The cost of spin 14 in W⁴⁰⁺

In atomic units and in the continuum, 34 electrons around a fixed charge 74 have H = Σ (pᵢ²/2 − 74/rᵢ) + Σ 1/rᵢⱼ, with 561 pairs. E is the lowest energy, and E′ the lowest with 31 spins up and 3 down (total spin at least 14). Bound Δ = E′ − E.

Final and intermediate bounds are rounded outwards (lower ones down, upper ones up), with their coefficients rounded in the safe direction. Percentages come from the printed numbers.

1. Bare shells. Each spin has n² places at −2738/n². Freely filled, the shells hold 2, 8, 18, 6. At spin 14 they hold 1, 4, 9, 16, 1 up and 1, 2 down. Without repulsion,
E ≥ −2738·(2 + 8/4 + 18/9 + 6/16) = −69819/4 ≥ −17455,
E′ ≥ −2738·(2 + 6/4 + 9/9 + 16/16 + 1/25) ≥ −15169.

2. Screened shells. Let v = δ/(e^(δr) − 1). Lowering the centrifugal 1/r² to v² + δv makes −74v solvable (Eckart), with levels −(74/n − nδ/2)²/2 for all ℓ < n. Once n²δ ≥ 148 a level counts as 0, which is higher. The two fillings give at least
S = −(74 − δ/2)² − 4(37 − δ)² − 9(74/3 − 3δ/2)² = −16428 + 1036δ − 49δ²/2, if δ ≥ 37/4, which unbinds n = 4 and leaves 6 of the 34 at zero energy;
S′ = −(74 − δ/2)² − 3(37 − δ)² − (9/2)(74/3 − 3δ/2)² − 8(37/2 − 2δ)² = −15059 + 1221δ − 363δ²/8, if δ ≥ 5.92, which unbinds n = 5 and leaves 1 of the 34 at zero energy.
A cloud with potential Q(1/r − v) turns p²/2 − 74/r into Q/74 of the screened operator plus 1 − Q/74 of the bare one, and each is filled separately.

3. Onsager's inequality. The kernel (1 − e^(−μr))/r < 1/r is positive definite, and completing its square about a potential u(r)/r with u(0) = 0 gives Σ 1/rᵢⱼ ≥ Σ u(rᵢ)/rᵢ − ½∫(u′² + u″²/μ²)dr − 17μ. For u = Q(1 − rv) the integral term is Q²(δ + δ³/(5μ²))(15 − π²)/36, and (15 − π²)/36 < 1/7. Here and below, the rows show each energy's best Q from a scan of integers, and one other.
Q = 34, μ = 1.6δ: E ≥ (17/37)S − (20/37)·17455 − (1156/7 + 1156/(35·1.6²) + 34·1.6/2)δ ≥ −16984 + 270.7δ − 11.26δ², at least −15358 for δ = 12.
Q = 38, μ = 1.7δ: E ≥ (19/37)S − (18/37)·17455 − (1444/7 + 1444/(35·1.7²) + 34·1.7/2)δ ≥ −16928 + 282.5δ − 12.59δ², at least −15344 for δ = 11.
Q = 34, μ = 1.6δ: E′ ≥ (17/37)S′ − (20/37)·15169 − (1156/7 + 1156/(35·1.6²) + 34·1.6/2)δ ≥ −15119 + 355.7δ − 20.85δ², at least −13602 for δ = 8.5.
Q = 38, μ = 1.7δ: E′ ≥ (19/37)S′ − (18/37)·15169 − (1444/7 + 1444/(35·1.7²) + 34·1.7/2)δ ≥ −15113 + 377.5δ − 23.31δ², at least −13585 for δ = 8.1.

4. Trial states. For this bound, take the fillings 1s² 2p⁶ 2s² 3d¹⁰ 3s² 3p⁶ 4f⁶ and 1s² 2p⁵ 2s¹ 3d⁵ 3s¹ 3p³ 4f⁷ 4s¹ 4p³ 4d⁵ 5s¹, which needn't be the atom's own. Average over determinants and drop exchange. By Newton's theorem each pair repels by at most ⟨1/r⟩ of its later member, so each subshell sees a point charge Z* and can be hydrogenic. Within a nodeless one there is a further factor 1 − C(4n, 2n)/16ⁿ, at most 5/8 for 1s, 0.73 for 2p, 0.78 for 3d and 0.81 for 4f. Some combination of hydrogenic 1s, 2s, 3s, 4s and 5s is orthogonal to the 1s, 2s, 3s and 4s already chosen, and serves as 5s with energy at most −Z*²/50; likewise for 2s, 3s, 3p, 4s, 4p and 4d.
1s²: Z* = 74 − 5/16 = 73.6875, energy −2·73.6875²/2 ≤ −5429
2p⁶: Z* = 74 − 2 − 2.5·0.73 = 70.175, energy −6·70.175²/8 ≤ −3693
2s²: Z* = 74 − 8 − 0.5 = 65.5, energy −2·65.5²/8 ≤ −1072
3d¹⁰: Z* = 74 − 10 − 4.5·0.78 = 60.49, energy −10·60.49²/18 ≤ −2032
3s²: Z* = 74 − 20 − 0.5 = 53.5, energy −2·53.5²/18 ≤ −318
3p⁶: Z* = 74 − 22 − 2.5 = 49.5, energy −6·49.5²/18 ≤ −816
4f⁶: Z* = 74 − 28 − 2.5·0.81 = 43.975, energy −6·43.975²/32 ≤ −362
The sum gives E ≤ −13722.
1s²: Z* = 74 − 5/16 = 73.6875, energy −2·73.6875²/2 ≤ −5429
2p⁵ (3↑, 2↓): Z* = 74 − 2 − 2·0.73 = 70.54, energy −5·70.54²/8 ≤ −3109
2s¹ (1↑, 0↓): Z* = 74 − 7 = 67, energy −67²/8 ≤ −561
3d⁵ (5↑, 0↓): Z* = 74 − 8 − 2·0.78 = 64.44, energy −5·64.44²/18 ≤ −1153
3s¹ (1↑, 0↓): Z* = 74 − 13 = 61, energy −61²/18 ≤ −206
3p³ (3↑, 0↓): Z* = 74 − 14 − 1 = 59, energy −3·59²/18 ≤ −580
4f⁷ (7↑, 0↓): Z* = 74 − 17 − 3·0.81 = 54.57, energy −7·54.57²/32 ≤ −651
4s¹ (1↑, 0↓): Z* = 74 − 24 = 50, energy −50²/32 ≤ −78
4p³ (3↑, 0↓): Z* = 74 − 25 − 1 = 48, energy −3·48²/32 = −216
4d⁵ (5↑, 0↓): Z* = 74 − 28 − 2 = 44, energy −5·44²/32 ≤ −302
5s¹ (1↑, 0↓): Z* = 74 − 33 = 41, energy −41²/50 ≤ −33
The sum gives E′ ≤ −12318.

Result: Δ ≥ 13722 − 13585 = 137 and Δ ≤ 15344 − 12318 = 3026. So the ground state of W⁴⁰⁺ has spin at most 13. The bare shells alone give Δ ≥ −1447, so the proof needs the screening. The interval from 137 to 3026 is 126% as wide as the bare value of Δ, which step 1 puts at 17455 − 15169 = 2286. A numerical mean field gives −14285 and −12721, so Δ ≈ 1564 (uncertified).

Second case. The cost of spin 14 in Fl⁸⁰⁺. 34 electrons around a fixed charge 114 have H = Σ (pᵢ²/2 − 114/rᵢ) + Σ 1/rᵢⱼ, with 561 pairs.

1. Bare shells. Each spin has n² places at −6498/n². Freely filled, the shells hold 2, 8, 18, 6. At spin 14 they hold 1, 4, 9, 16, 1 up and 1, 2 down. Without repulsion,
E ≥ −6498·(2 + 8/4 + 18/9 + 6/16) = −165699/4 ≥ −41430,
E′ ≥ −6498·(2 + 6/4 + 9/9 + 16/16 + 1/25) ≥ −36000.

2. Screened shells. The two fillings give at least
S = −(114 − δ/2)² − 4(57 − δ)² − 9(38 − 3δ/2)² = −38988 + 1596δ − 49δ²/2, if δ ≥ 57/4, which unbinds n = 4 and leaves 6 of the 34 at zero energy;
S′ = −(114 − δ/2)² − 3(57 − δ)² − (9/2)(38 − 3δ/2)² − 8(57/2 − 2δ)² = −35739 + 1881δ − 363δ²/8, if δ ≥ 9.12, which unbinds n = 5 and leaves 1 of the 34 at zero energy.

3. Onsager's inequality. The kernel (1 − e^(−μr))/r < 1/r is positive definite, and completing its square about a potential u(r)/r with u(0) = 0 gives Σ 1/rᵢⱼ ≥ Σ u(rᵢ)/rᵢ − ½∫(u′² + u″²/μ²)dr − 17μ.
Q = 34, μ = 1.6δ: E ≥ (17/57)S − (40/57)·41430 − (1156/7 + 1156/(35·1.6²) + 34·1.6/2)δ ≥ −40710 + 270.7δ − 7.308δ², at least −38210 for δ = 19.
Q = 38, μ = 1.7δ: E ≥ (1/3)S − (2/3)·41430 − (1444/7 + 1444/(35·1.7²) + 34·1.7/2)δ ≥ −40620 + 282.5δ − 8.167δ², at least −38180 for δ = 17.
Q = 34, μ = 1.6δ: E′ ≥ (17/57)S′ − (40/57)·36000 − (1156/7 + 1156/(35·1.6²) + 34·1.6/2)δ ≥ −35930 + 355.7δ − 13.54δ², at least −33600 for δ = 13.
Q = 40, μ = 1.8δ: E′ ≥ (20/57)S′ − (37/57)·36000 − (1600/7 + 1600/(35·1.8²) + 34·1.8/2)δ ≥ −35910 + 386.7δ − 15.93δ², at least −33570 for δ = 12.

4. Trial states.
1s²: Z* = 114 − 5/16 = 113.6875, energy −2·113.6875²/2 ≤ −12924
2p⁶: Z* = 114 − 2 − 2.5·0.73 = 110.175, energy −6·110.175²/8 ≤ −9103
2s²: Z* = 114 − 8 − 0.5 = 105.5, energy −2·105.5²/8 ≤ −2782
3d¹⁰: Z* = 114 − 10 − 4.5·0.78 = 100.49, energy −10·100.49²/18 ≤ −5610
3s²: Z* = 114 − 20 − 0.5 = 93.5, energy −2·93.5²/18 ≤ −971
3p⁶: Z* = 114 − 22 − 2.5 = 89.5, energy −6·89.5²/18 ≤ −2670
4f⁶: Z* = 114 − 28 − 2.5·0.81 = 83.975, energy −6·83.975²/32 ≤ −1322
The sum is −35382, and rounding up, E ≤ −35380.
1s²: Z* = 114 − 5/16 = 113.6875, energy −2·113.6875²/2 ≤ −12924
2p⁵ (3↑, 2↓): Z* = 114 − 2 − 2·0.73 = 110.54, energy −5·110.54²/8 ≤ −7636
2s¹ (1↑, 0↓): Z* = 114 − 7 = 107, energy −107²/8 ≤ −1431
3d⁵ (5↑, 0↓): Z* = 114 − 8 − 2·0.78 = 104.44, energy −5·104.44²/18 ≤ −3029
3s¹ (1↑, 0↓): Z* = 114 − 13 = 101, energy −101²/18 ≤ −566
3p³ (3↑, 0↓): Z* = 114 − 14 − 1 = 99, energy −3·99²/18 ≤ −1633
4f⁷ (7↑, 0↓): Z* = 114 − 17 − 3·0.81 = 94.57, energy −7·94.57²/32 ≤ −1956
4s¹ (1↑, 0↓): Z* = 114 − 24 = 90, energy −90²/32 ≤ −253
4p³ (3↑, 0↓): Z* = 114 − 25 − 1 = 88, energy −3·88²/32 = −726
4d⁵ (5↑, 0↓): Z* = 114 − 28 − 2 = 84, energy −5·84²/32 ≤ −1102
5s¹ (1↑, 0↓): Z* = 114 − 33 = 81, energy −81²/50 ≤ −131
The sum is −31387, and rounding up, E′ ≤ −31380.

Result: Δ ≥ 35380 − 33570 = 1810 and Δ ≤ 38180 − 31380 = 6800. So the ground state of Fl⁸⁰⁺ has spin at most 13. The bare shells alone give Δ ≥ −620, so the proof needs the screening. The interval from 1810 to 6800 is 91.9% as wide as the bare value of Δ, which step 1 puts at 41430 − 36000 = 5430. A numerical mean field gives −36379 and −32098, so Δ ≈ 4281 (uncertified).